Klein–Gordon levels of a spinless particle in the cut-off Coulomb potential, from both sides

In the continuum in three dimensions (ħ = c = 1, unit mass), (E − V)²ψ = (1 − ∇²)ψ with V = −2/(r + 1). Bound the lowest positive E for ℓ = 0, ℓ = 1 and ℓ = 2. Errors are relative to the binding energy 1 − E.

Bounds are rounded outwards (lower ones down, upper ones up). Errors come from the printed numbers.

In each sector, and for any φ(r), completing a square gives 1 − ∇² ≥ M = 1 + φ′ + (2ℓ + 2)φ/r − φ². A solution needs (E − V)² ≥ M somewhere, and V ≤ 0, so E ≥ inf L with L = V + √M. From above, a trial energy E < 1 is at or above the level once ⟨(E − V)²⟩ ≥ 1 + ⟨p²⟩ in some state, so any reduced radial function u gives E ≤ ⟨V⟩ + √(1 + ⟨p²⟩ − ⟨V²⟩ + ⟨V⟩²). From a simple start, and with coefficients from convex optimization, each step adds the term that does best and can be rounded and proved in interval arithmetic, with near ties going to the shorter formula. A few of the others, picked by rank, are compared with it, using unrounded and uncertified optima. The tables give L at a few radii, the lower bound's error, and the time to round and prove it. Errors are measured from the middle of a validated node count's interval.

Take ℓ = 0.
1. With φ = 0.8, M = 1.6/r + 0.36 and L ≥ 0.391, tightest at r ≈ 1.3.
2. Adding r/√(1 + r²) removes 89% of the error. That gain would be 95% as large with e^(−r) and 53% with r/(1 + r). With φ = 0.2 + 0.64r/√(1 + r²), M = 0.4/r + 0.96 + 1.92/√(1 + r²) − 0.256r/√(1 + r²) − 0.4096r²/(1 + r²) − 0.64r²/(1 + r²)^(3/2) and L ≥ 0.4434, tightest at r ≈ 1.8.
3. Adding 1/(0.5 + r) removes 55% of the error. That gain would be 86% as large with e^(−0.5r) and 31% with r e^(−0.5r). With φ = 0.5 + 0.394r/√(1 + r²) − 0.194/(0.5 + r), M = 1/r + 0.75 + 1.182/√(1 + r²) − 0.394r/√(1 + r²) − 0.388/(r(0.5 + r)) + 0.194/(0.5 + r) − 0.155236r²/(1 + r²) + 0.152872r/((0.5 + r)√(1 + r²)) + 0.156364/(0.5 + r)² − 0.394r²/(1 + r²)^(3/2) and L ≥ 0.447, tightest at r ≈ 1.8.
4. Adding 1/(5 + r) removes 77% of the error. That gain would be 66% as large with e^(−0.2r) and 18% with e^(−r). With φ = 0.72 + 0.173r/√(1 + r²) − 0.4025/(0.5 + r) + 0.426/(5 + r), φ′ + 2φ/r = 1.44/r + 0.173(3 + 2r²)/(1 + r²)^(3/2) − 1.61(1 + r)/(r(1 + 2r)²) + 0.426(10 + r)/(r(5 + r)²) and L ≥ 0.44926, tightest at r ≈ 1.6.
A node count gives 0.4499221 < E < 0.4499222.
step | L(0.3) | L(0.8) | L(1.6) | L(2.7) | L(5) | error | time
1 | 0.848 | 0.425 | 0.397 | 0.435 | 0.491 | 11% | 10 ms
2 | 0.4551 | 0.4524 | 0.4440 | 0.4490 | 0.4735 | 1.2% | 60 ms
3 | 0.4574 | 0.4504 | 0.4472 | 0.4496 | 0.4575 | 0.53% | 0.2 s
4 | 0.45113 | 0.45007 | 0.44927 | 0.45027 | 0.45152 | 0.12% | 0.3 s
u = r e^(−0.73r) has ⟨p²⟩ = 0.5329, ⟨V⟩ ≈ −0.75120 and ⟨V²⟩ ≈ 0.64170, so the root is about 1.20644 and E ≤ 0.4553 (0.98%). u = r e^(−0.84√(r² + 0.64)) has ⟨p²⟩ ≈ 0.5411838, ⟨V⟩ ≈ −0.7636709 and ⟨V²⟩ ≈ 0.6513604, so the root is about 1.2136790 and E ≤ 0.450009 (0.016%). The Schrödinger level, near 0.5000 with its rest mass, is too high by about 9.1%.

Take ℓ = 1.
1. With φ = 0.67, M = 2.68/r + 0.5511 and L ≥ 0.701, tightest at r ≈ 2.9.
2. Adding r/√(4 + r²) removes 92% of the error. That gain would be 87% as large with e^(−r). With φ = 0.41 + 0.2854r/√(4 + r²), M = 1.64/r + 0.8319 + 1.427/√(4 + r²) − 0.234028r/√(4 + r²) − 0.08145316r²/(4 + r²) − 0.2854r²/(4 + r²)^(3/2) and L ≥ 0.71146, tightest at r ≈ 1.7 and 4.5.
3. Adding r/√(0.25 + r²) removes 55% of the error. That gain would be 81% as large with e^(−2r). With φ = 0.02 + 0.254r/√(4 + r²) + 0.4188r/√(0.25 + r²), φ′ + 4φ/r = 0.08/r + 1.016(5 + r²)/(4 + r²)^(3/2) + 0.8376(5 + 16r²)/(1 + 4r²)^(3/2) and L ≥ 0.71196, tightest at r ≈ 1.5 and 4.0.
A node count gives 0.7123730 < E < 0.7123731.
step | L(0.9) | L(2) | L(3.4) | L(5.2) | L(8) | error | time
1 | 0.826 | 0.709 | 0.703 | 0.710 | 0.719 | 4.0% | 20 ms
2 | 0.7287 | 0.71165 | 0.71166 | 0.71154 | 0.71248 | 0.32% | 70 ms
3 | 0.71685 | 0.71230 | 0.71204 | 0.71223 | 0.71363 | 0.14% | 0.2 s
u = r² e^(−0.64r) has ⟨p²⟩ = 0.4096, ⟨V⟩ ≈ −0.461887 and ⟨V²⟩ ≈ 0.242478, so the root is about 1.174930 and E ≤ 0.71305 (0.24%). u = r^2.23 e^(−0.72r) has ⟨p²⟩ ≈ 0.4185738, ⟨V⟩ ≈ −0.4673550 and ⟨V²⟩ ≈ 0.2452116, so the root is about 1.1797385 and E ≤ 0.712384 (0.0038%).

Take ℓ = 2. As V ≥ −2/r, N = ½ + √(6.25 − 4) ≈ 2.00000 gives E ≥ N/√(N² + 4) ≥ 0.707 (76%).
1. With φ = 0.54, M = 3.24/r + 0.7084 and L ≥ 0.8313, tightest at r ≈ 5.1.
2. Adding r/√(4 + r²) removes 93% of the error. That gain would be 95% as large with e^(−0.5r). With φ = 0.313 + 0.2355r/√(4 + r²), M = 1.878/r + 0.902031 + 1.6485/√(4 + r²) − 0.147423r/√(4 + r²) − 0.05546025r²/(4 + r²) − 0.2355r²/(4 + r²)^(3/2) and L ≥ 0.83339, tightest at r ≈ 1.9 and 6.0.
3. Adding e^(−0.2r) removes 81% of the error. That gain would be 93% as large with r/√(100 + r²). With φ = 0.343 + 0.20808r/√(4 + r²) − 0.0125e^(−0.2r), φ′ + 6φ/r = 2.058/r + 0.41616(14 + 3r²)/(4 + r²)^(3/2) + 0.0025(r − 30)e^(−0.2r)/r and L ≥ 0.833526, tightest at r ≈ 2.7 and 6.0.
A node count gives 0.83355887 < E < 0.83355888.
step | L(2) | L(3.9) | L(6) | L(8.8) | L(10) | error | time
1 | 0.8592 | 0.8325 | 0.8316 | 0.8335 | 0.8343 | 1.4% | 20 ms
2 | 0.83342 | 0.83363 | 0.83339 | 0.83361 | 0.83375 | 0.10% | 80 ms
3 | 0.833879 | 0.833543 | 0.833527 | 0.833529 | 0.833528 | 0.020% | 0.2 s
u = r³ e^(−0.53r) has ⟨p²⟩ = 0.2809, ⟨V⟩ ≈ −0.2934341 and ⟨V²⟩ ≈ 0.0967112, so the root is about 1.1270725 and E ≤ 0.833639 (0.048%). u = r^3.16 e^(−0.562r) has ⟨p²⟩ ≈ 0.284821728, ⟨V⟩ ≈ −0.295441700 and ⟨V²⟩ ≈ 0.097463968, so the root is about 1.129001133 and E ≤ 0.83355944 (0.00034%).

Without the node counts, the best bounds above put the steps from one of these levels to the next between 0.2619 and 0.2632, and between 0.12114 and 0.12160.